Density-matrix bounds for GeBr as its bond stretches, (9e, 7o)

The bond length is set to r = 2, 2.33, 2.8, 3.4 and 4 Å. At each point H is the Coulomb Hamiltonian of 9 electrons in the 7 natural orbitals of a ²B₁ CASSCF/cc-pVDZ solution, with 29 inner orbitals (15 a₁, 2 a₂, 6 b₁, 6 b₂) kept full. This finite model is defined by its integrals in double precision, and its lower bounds say nothing about the continuum.

Orbitals at 2.33 Å (C2v labels; main atomic weights):
1 (b₁), 2 (b₂): Br 4pπ
3 (a₁): σ; Br 4p 64%, Ge 4s 25%
4 (a₁): σ*; Ge 4s 68%, Ge 4p 19%
5 (b₁), 6 (b₂): Ge 4pπ
7 (a₁): σ*; Ge 4p 61%, Br 4p 23%

E(r) is H's lowest doublet eigenvalue, in millihartree (mEh) from −4647.738 hartree. The correlation energy will mean its depth below Φ, the high-spin determinant of these orbitals with most weight in that state. How do the lower bounds hold up along this path, and what do they prove about its shape?

Energy bounds are rounded outwards (lower ones down, upper ones up). The gaps and percentages that follow come from the printed numbers.

⟨H⟩ is linear in the one- and two-electron density matrices (the moments), so its minimum under conditions that every state obeys is a lower bound, here certified in interval arithmetic. The minimizing moments are called the optimum. With annihilators a, occupations n = a†a and their total N, ⟨B†B⟩ ≥ 0 for any linear combination B of monomials aa (D), a†a† (Q) or a†a (G). For aaa (T1) or a†aa (T2), the three-electron terms cancel in ⟨B†B + BB†⟩ ≥ 0. With S_z = S = 1/2, the sum rules are ⟨X(N↑ − 5)⟩ = ⟨X(N↓ − 4)⟩ = ⟨XS₊⟩ = 0 for X = 1 or a†a.

Full CI gives the trial state Ψ (²B₁), which is numerically exact, so the gaps below are the lower bounds' own slack.
r | natural occupations | weight of Φ | correlation energy | E ≤
2 Å | 2.00 1.99 1.99 1.96 1.00 0.05 0.02 | 0.97 | 29.3 | 17.752
2.33 Å | 2.00 1.99 1.98 1.95 1.00 0.05 0.03 | 0.96 | 32.1 | −32.167
2.8 Å | 2.00 1.99 1.97 1.94 1.00 0.06 0.05 | 0.95 | 36.1 | −11.182
3.4 Å | 2.00 1.99 1.96 1.85 1.00 0.15 0.05 | 0.89 | 46.0 | 34.555
4 Å | 2.00 2.00 1.96 1.54 1.00 0.46 0.04 | 0.70 | 81.1 | 62.121

Lower bounds, with each gap as a share of the correlation energy:
r | DQ | DQG | DQG+T1 | DQG+T1+T2
2 Å | −36.8 (186%) | 15.55 (7.5%) | 16.734 (3.5%) | 17.716 (0.12%)
2.33 Å | −92.4 (188%) | −34.59 (7.5%) | −33.211 (3.3%) | −32.206 (0.12%)
2.8 Å | −77.3 (183%) | −13.84 (7.4%) | −12.271 (3.0%) | −11.213 (0.086%)
3.4 Å | −46.2 (176%) | 32.11 (5.3%) | 33.491 (2.3%) | 34.536 (0.041%)
4 Å | −34.4 (119%) | 59.92 (2.7%) | 61.598 (0.64%) | 62.115 (0.0074%)
mean seconds | 0.1 | 0.2 | 0.4 | 2.5

Next is the DQG optimum, uncertified. An eigenvalue is the least value of a condition's mean square over B with coefficients of norm 1 (– if above −10⁻⁵).
r | DQG gap | largest difference from Ψ's occupations | T1 eigenvalue | T2 eigenvalue | gap closed by T1
2 Å | 2.202 | 0.0053 | −0.0031 | −0.0049 | 54%
2.33 Å | 2.423 | 0.0070 | −0.0044 | −0.0068 | 57%
2.8 Å | 2.658 | 0.011 | −0.0079 | −0.010 | 59%
3.4 Å | 2.445 | 0.016 | −0.0088 | −0.013 | 56%
4 Å | 2.201 | 0.022 | −0.013 | −0.020 | 76%

At 2.33 Å, Ψ has the leading weights |2222100⟩ 0.960, |2220120⟩ 0.016, |2202102⟩ 0.0043 (digits are occupations of that point's natural orbitals, in order). The DQG optimum violates T1, for example on orbitals 3 [σ], 4 [σ*], 6 [Ge 4pπ] and 7 [σ*]. Take B₁ = a₆↓a₆↑a₃↓, B₂ = a₆↓a₆↑a₄↓ and B₃ = a₇↓a₇↑a₃↓, with {B₂†, B₃} = 0 (braces are anticommutators).
rounded mean of | Ψ | DQG
{B₁†, B₁} = n₃↓n₆↑n₆↓ + (1−n₃↓)(1−n₆↑)(1−n₆↓) = 1 − n₃↓ − n₆↑ − n₆↓ + n₃↓n₆↑ + n₃↓n₆↓ + n₆↑n₆↓ | 0.0240 | 0.0232
{B₂†, B₂} = n₄↓n₆↑n₆↓ + (1−n₄↓)(1−n₆↑)(1−n₆↓) | 0.0072 | 0.0054
{B₃†, B₃} = n₃↓n₇↑n₇↓ + (1−n₃↓)(1−n₇↑)(1−n₇↓) | 0.0062 | 0.0035
{B₁†, B₂} = [n₆↑n₆↓ − (1−n₆↑)(1−n₆↓)]a†₃↓a₄↓ = −(1 − n₆↑ − n₆↓)a†₃↓a₄↓ | −0.0085 | −0.0095
{B₁†, B₃} = [n₃↓ + (1−n₃↓)]a†₆↑a†₆↓a₇↓a₇↑ = a†₆↑a†₆↓a₇↓a₇↑ | 0.0073 | 0.0094
For B = B₁ + B₂ − B₃, the last column gives ⟨B†B + BB†⟩ = 0.0232 + 0.0054 + 0.0035 − 2×0.0095 − 2×0.0094 = −0.0057, against 0.0058 in Ψ. Alone, this 3×3 block gives E ≥ −34.49, closing 4.1% of the gap.

That optimum also violates T2, for example on orbitals 3 [σ], 4 [σ*], 5 [Ge 4pπ] and 7 [σ*]. Take B₁ = a†₅↑a₇↓a₄↓ and B₂ = a†₅↑a₇↓a₃↓.
rounded mean of | Ψ | DQG
{B₁†, B₁} = n₄↓(1−n₅↑)n₇↓ + (1−n₄↓)n₅↑(1−n₇↓) = n₅↑ − n₄↓n₅↑ + n₄↓n₇↓ − n₅↑n₇↓ | 0.0170 | 0.0164
{B₂†, B₂} = n₃↓(1−n₅↑)n₇↓ + (1−n₃↓)n₅↑(1−n₇↓) | 0.0018 | −0.0003
{B₁†, B₂} = [(1−n₅↑)n₇↓ − n₅↑(1−n₇↓)]a†₄↓a₃↓ = −(n₅↑ − n₇↓)a†₄↓a₃↓ | 0.0053 | 0.0038
The last column's −0.0003 for B₂ is already impossible, and the cross term makes it worse. For B = B₁ − 3B₂, ⟨B†B + BB†⟩ = 0.0164 − 9×0.0003 − 6×0.0038 = −0.0091, against 0.0014 in Ψ. Alone, this 2×2 block gives E ≥ −34.54, closing 2.1% of the gap.

At 2.8 Å, where the DQG gap is largest in mEh, Ψ has the leading weights |2222100⟩ 0.945, |2220120⟩ 0.015, |2211102⟩ 0.0079. The DQG optimum violates T1, for example on orbitals 3 [σ], 4 [nonbonding σ], 6 [σ*] and 7 [Ge 4pπ]. Take B₁ = a₇↓a₇↑a₆↓ and B₂ = a₆↓a₄↓a₃↑.
rounded mean of | Ψ | DQG
{B₁†, B₁} = n₆↓n₇↑n₇↓ + (1−n₆↓)(1−n₇↑)(1−n₇↓) = 1 − n₆↓ − n₇↑ − n₇↓ + n₆↓n₇↑ + n₆↓n₇↓ + n₇↑n₇↓ | 0.949 | 0.953
{B₂†, B₂} = n₃↑n₄↓n₆↓ + (1−n₃↑)(1−n₄↓)(1−n₆↓) | 0.006 | 0.000
{B₁†, B₂} = [n₆↓ + (1−n₆↓)]a†₇↑a†₇↓a₄↓a₃↑ = a†₇↑a†₇↓a₄↓a₃↑ | −0.061 | −0.062
In the last column B₂ has a mean square of about zero, which by Cauchy–Schwarz leaves no room for such a cross term. For B = B₁ + 10B₂, ⟨B†B + BB†⟩ = 0.953 + 100×0.000 − 20×0.062 = −0.287, against 0.329 in Ψ. Alone, this 2×2 block gives E ≥ −13.76, closing 3.0% of the gap.

That optimum also violates T2, for example on orbitals 3 [σ], 4 [nonbonding σ], 6 [σ*] and 7 [Ge 4pπ]. Take B₁ = a†₆↑a₇↑a₄↓, B₂ = a†₇↓a₆↓a₃↓ and B₃ = a†₇↓a₆↓a₄↓, with {B₁†, B₂} = 0.
rounded mean of | Ψ | DQG
{B₁†, B₁} = n₄↓(1−n₆↑)n₇↑ + (1−n₄↓)n₆↑(1−n₇↑) = n₆↑ − n₄↓n₆↑ + n₄↓n₇↑ − n₆↑n₇↑ | 0.0289 | 0.0242
{B₂†, B₂} = n₃↓n₆↓(1−n₇↓) + (1−n₃↓)(1−n₆↓)n₇↓ | 0.0298 | 0.0221
{B₃†, B₃} = n₄↓n₆↓(1−n₇↓) + (1−n₄↓)(1−n₆↓)n₇↓ | 0.0130 | 0.0081
{B₁†, B₃} = [n₄↓ + (1−n₄↓)]a†₇↑a†₇↓a₆↓a₆↑ = a†₇↑a†₇↓a₆↓a₆↑ | 0.0082 | 0.0105
{B₂†, B₃} = [n₆↓(1−n₇↓) − (1−n₆↓)n₇↓]a†₃↓a₄↓ = (n₆↓ − n₇↓)a†₃↓a₄↓ | 0.0154 | 0.0146
For B = B₁ + B₂ − 2B₃, the last column gives ⟨B†B + BB†⟩ = 0.0242 + 0.0221 + 4×0.0081 − 4×0.0105 − 4×0.0146 = −0.0217, against 0.0163 in Ψ. Alone, this 3×3 block gives E ≥ −13.77, closing 2.6% of the gap.

At 4 Å, Ψ has the leading weights |2222100⟩ 0.701, |2220120⟩ 0.174, |2221110⟩ 0.104. The DQG optimum violates T2, for example on orbitals 3 [Ge 4sσ], 4 [σ] and 7 [Ge 4pπ]. For B = a†₄↓a₇↓a₃↑, {B†, B} = n₃↑(1−n₄↓)n₇↓ + (1−n₃↑)n₄↓(1−n₇↓) = n₄↓ − n₃↑n₄↓ + n₃↑n₇↓ − n₄↓n₇↓ has the mean 0.001 in Ψ, but −0.008 in that optimum. Alone, this inequality, the better of two tried, gives E ≥ 60.03, closing 5.0% of the gap.

One point's lower bound and another's upper bound enclose E(4 Å) − E(2.33 Å), which the trial energies put at 94.288.
conditions | at least | at most | width over that
DQG | 59.92 − (−32.167) = 92.087 | 62.121 − (−34.59) = 96.711 | 4.9%
DQG+T1 | 61.598 − (−32.167) = 93.765 | 62.121 − (−33.211) = 95.332 | 1.7%
DQG+T1+T2 | 62.115 − (−32.167) = 94.282 | 62.121 − (−32.206) = 94.327 | 0.048%
DQG proves that 2.33 Å is the lowest of these points in this orbital space, whereas DQ cannot rule out 2 Å, 2.8 Å, 3.4 Å or 4 Å.